Charge transfer with four strictly correlated electrons on 8 sites of a body-centred cubic lattice

A finite lattice model has four electrons, at most one per site. With coordinates in units of 1/√3, the sites are A (1,1,0), B (3,3,0), C (0,0,1), D (2,2,1), E (4,2,1), F (1,1,2), G (3,1,2), H (2,0,3). The Coulomb pair energy 60/r is rounded to w = 60, 52, 37, 31, 30, 24, 23 at squared distances r² = 1, 4/3, 8/3, 11/3, 4, 19/3, 20/3. For 0 ≤ x ≤ 0.7 the mean occupations are ρ = A 0.4, B 0.15 + x, C 0.7 − x, D 0.25 + x, E 0.4, F 0.5, G 0.6, H 1 − x. A plan is a mixture of configurations (lists of occupied sites) with these means, and V(x) is the least mean repulsion of any plan.

The pair energies are
   B  C  D  E  F  G  H
A 37 60 60 31 52 37 31
B    24 60 60 30 37 24
C       37 23 60 31 37
D          52 60 60 37
E             31 60 30
F                52 60
G                   60

Lower bounds. For a potential u on the sites, let c be the least of repulsion minus summed u over the 70 configurations. Averaging over a plan gives V(x) ≥ c + Σ u_i ρ_i(x), a line of slope u_B + u_D − u_C − u_H. Each u below is optimal at the stated x, and a configuration that attains c is in brackets.
1. At x = 0, u = (43, 0, 49, 49, 23, 85, 80, 64) has c = 256 − 236 = 20 (ACGH) and Σuρ = 227.45 − 64x, so V ≥ 247.45 − 64x.
2. At x = 0.7, u = (42, 64, 0, 96, 56, 50, 62, 20) has c = 291 − 264 = 27 (ABDG) and Σuρ = 155 + 140x, so V ≥ 182 + 140x.
3. Lines 1 and 2 cross at x ≈ 0.32, where u = (17, 16, 0, 69, 34, 54, 80, 35) has c = 245 − 167 = 78 (ABFG) and Σuρ = 150.05 + 50x, so V ≥ 228.05 + 50x.
4. Lines 1 and 3 cross at x ≈ 0.17, where u = (18, 0, 7, 49, 7, 57, 53, 36) has c = 245 − 128 = 117 (ABFG) and Σuρ = 123.45 + 6x, so V ≥ 240.45 + 6x.
5. Lines 2 and 3 cross at x ≈ 0.51, where u = (25, 47, 0, 79, 44, 50, 59, 29) has c = 245 − 181 = 64 (ABFG) and Σuρ = 143.8 + 97x, so V ≥ 207.8 + 97x.
6. Lines 3 and 4 cross at x ≈ 0.28, where u = (18, 0, 1, 53, 1, 55, 47, 36) has c = 245 − 120 = 125 (ABFG) and Σuρ = 113.25 + 16x, so V ≥ 238.25 + 16x.
7. Lines 3 and 5 cross at x ≈ 0.43, where u = (25, 18, 0, 79, 33, 54, 77, 33) has c = 245 − 174 = 71 (ABFG) and Σuρ = 151.85 + 64x, so V ≥ 222.85 + 64x.
8. Lines 4 and 6 cross at x = 0.22, where u = (18, 0, 5, 49, 5, 55, 51, 36) has c = 245 − 124 = 121 (ABFG) and Σuρ = 119.05 + 8x, so V ≥ 240.05 + 8x.
9. Lines 3 and 7 cross at x ≈ 0.37, where u = (23, 16, 0, 75, 34, 54, 80, 35) has c = 245 − 173 = 72 (ABFG) and Σuρ = 153.95 + 56x, so V ≥ 225.95 + 56x.
10. Lines 5 and 7 cross at x ≈ 0.46, where u = (25, 44, 0, 79, 43, 54, 61, 33) has c = 245 − 184 = 61 (ABFG) and Σuρ = 150.15 + 90x, so V ≥ 211.15 + 90x.
11. Lines 7 and 9 cross at x ≈ 0.39, where u = (23, 16, 0, 77, 32, 54, 78, 33) has c = 245 − 171 = 74 (ABFG) and Σuρ = 150.45 + 60x, so V ≥ 224.45 + 60x.
12. Lines 5 and 10 cross at x ≈ 0.48, where u = (25, 47, 0, 79, 44, 51, 59, 30) has c = 245 − 182 = 63 (ABFG) and Σuρ = 145.3 + 96x, so V ≥ 208.3 + 96x.

Upper bounds. At both ends, and wherever the highest line changes, a plan attains it:
x = 0: 0.25 CDGH + 0.2 AEFH + 0.2 CEFH + 0.15 BCGH + 0.1 ACGH + 0.1 AFGH costs 0.25·262 + 0.2·235 + 0.2·241 + 0.15·213 + 0.1·256 + 0.1·292 = 247.45.
Lines 1 and 4, x = 7/70 = 0.1: 0.4 AEFH + 0.35 CDGH + 0.15 BCGH + 0.1 BCFG costs 0.4·235 + 0.35·262 + 0.15·213 + 0.1·234 = 241.05.
Lines 4 and 8, x = 0.4/2 = 0.2: 0.25 CDGH + 0.2 ABFG + 0.2 AEFH + 0.2 CDEH + 0.1 BFGH + 0.05 BCGH costs 0.25·262 + 0.2·245 + 0.2·235 + 0.2·216 + 0.1·263 + 0.05·213 = 241.65.
Lines 8 and 6, x = 1.8/8 = 0.225: 0.25 CDEH + 0.225 ABFG + 0.225 CDGH + 0.15 AEFH + 0.125 BFGH + 0.025 ABGH costs 0.25·216 + 0.225·245 + 0.225·262 + 0.15·235 + 0.125·263 + 0.025·226 = 241.85.
Lines 6 and 3, x = 10.2/34 = 0.3: 0.3 ABFG + 0.25 CDEH + 0.15 CDGH + 0.15 DEFH + 0.1 ABGH + 0.05 BFGH costs 0.3·245 + 0.25·216 + 0.15·262 + 0.15·270 + 0.1·226 + 0.05·263 = 243.05.
Lines 3 and 9, x = 2.1/6 = 0.35: 0.35 ABFG + 0.25 CDEH + 0.15 DEFH + 0.1 BDGH + 0.1 CDGH + 0.05 ABGH costs 0.35·245 + 0.25·216 + 0.15·270 + 0.1·278 + 0.1·262 + 0.05·226 = 245.55.
Lines 9 and 11, x = 1.5/4 = 0.375: 0.375 ABFG + 0.275 CDEH + 0.15 BDGH + 0.125 DEFH + 0.05 CDGH + 0.025 ADGH costs 0.375·245 + 0.275·216 + 0.15·278 + 0.125·270 + 0.05·262 + 0.025·285 = 246.95.
Lines 11 and 7, x = 1.6/4 = 0.4: 0.35 ABFG + 0.3 CDEH + 0.15 BDGH + 0.1 DEFH + 0.05 ADGH + 0.05 BDFG costs 0.35·245 + 0.3·216 + 0.15·278 + 0.1·270 + 0.05·285 + 0.05·299 = 248.45.
Lines 7 and 10, x = 11.7/26 = 0.45: 0.3 ABFG + 0.25 CDEH + 0.15 BDFG + 0.15 BDGH + 0.1 ADEH + 0.05 DEFH costs 0.3·245 + 0.25·216 + 0.15·299 + 0.15·278 + 0.1·241 + 0.05·270 = 251.65.
Lines 10 and 12, x = 2.85/6 = 0.475: 0.25 ABFG + 0.225 BDFG + 0.225 CDEH + 0.15 ADEH + 0.125 BDGH + 0.025 BEFH costs 0.25·245 + 0.225·299 + 0.225·216 + 0.15·241 + 0.125·278 + 0.025·235 = 253.9.
Lines 12 and 5, x = 0.5: 0.25 ABFG + 0.25 BDFG + 0.2 CDEH + 0.15 ADEH + 0.1 BDGH + 0.05 BDEH costs 0.25·245 + 0.25·299 + 0.2·216 + 0.15·241 + 0.1·278 + 0.05·263 = 256.3.
Lines 5 and 2, x = 25.8/43 = 0.6: 0.35 BDFG + 0.25 ADEH + 0.15 ABFG + 0.15 BDEH + 0.1 BCDG costs 0.35·299 + 0.25·241 + 0.15·245 + 0.15·263 + 0.1·249 = 266.
x = 0.7: 0.35 BDFG + 0.2 ABDG + 0.15 ADEH + 0.15 BDEH + 0.1 BDEF + 0.05 ABFG costs 0.35·299 + 0.2·291 + 0.15·241 + 0.15·263 + 0.1·293 + 0.05·245 = 280.
Mixing neighbouring plans attains it in between, so V is exact throughout. Its greatest sag below its end-to-end chord is 18.35, and relative to that the largest gap was 94% with 2 lines, 27% with 3, 21% with 4, 4.5% with 5 or 6, 0.86% with 7 to 9, 0.27% with 10 and 0.12% with 11.

At a kink two potentials are optimal, so their difference stops a combination of counts n from fluctuating:
x | slope | in every optimal plan
0.1 | −64 → 6 | 28n(BD) + 12n(E) + 3n(A) + n(G) − 14n(C) = 15, and also n(AC) = 1
0.2 | 6 → 8 | n(ABDH) = 2
0.225 | 8 → 16 | n(D) − n(CEG) = −1
0.3 | 16 → 50 | 2n(EG) + n(BD) = 3
0.35 | 50 → 56 | n(AD) = 1
0.375 | 56 → 60 | n(D) − n(EGH) = −1
0.4 | 60 → 64 | 2n(ABD) + n(E) − n(G) = 3, and also n(ABDE) = 2
0.45 | 64 → 90 | 13n(B) + 5n(E) − 8n(G) = 5, and also n(BE) = 1
0.475 | 90 → 96 | 3n(B) + n(E) − 2n(G) − 3n(FH) = −2
0.5 | 96 → 97 | n(FH) = 1
0.6 | 97 → 140 | 26n(H) + 17n(CF) + 14n(G) + 5n(E) = 31, and also n(GH) = 1
For any bias b between −64 and 6, V(x) − bx is least at x = 0.1.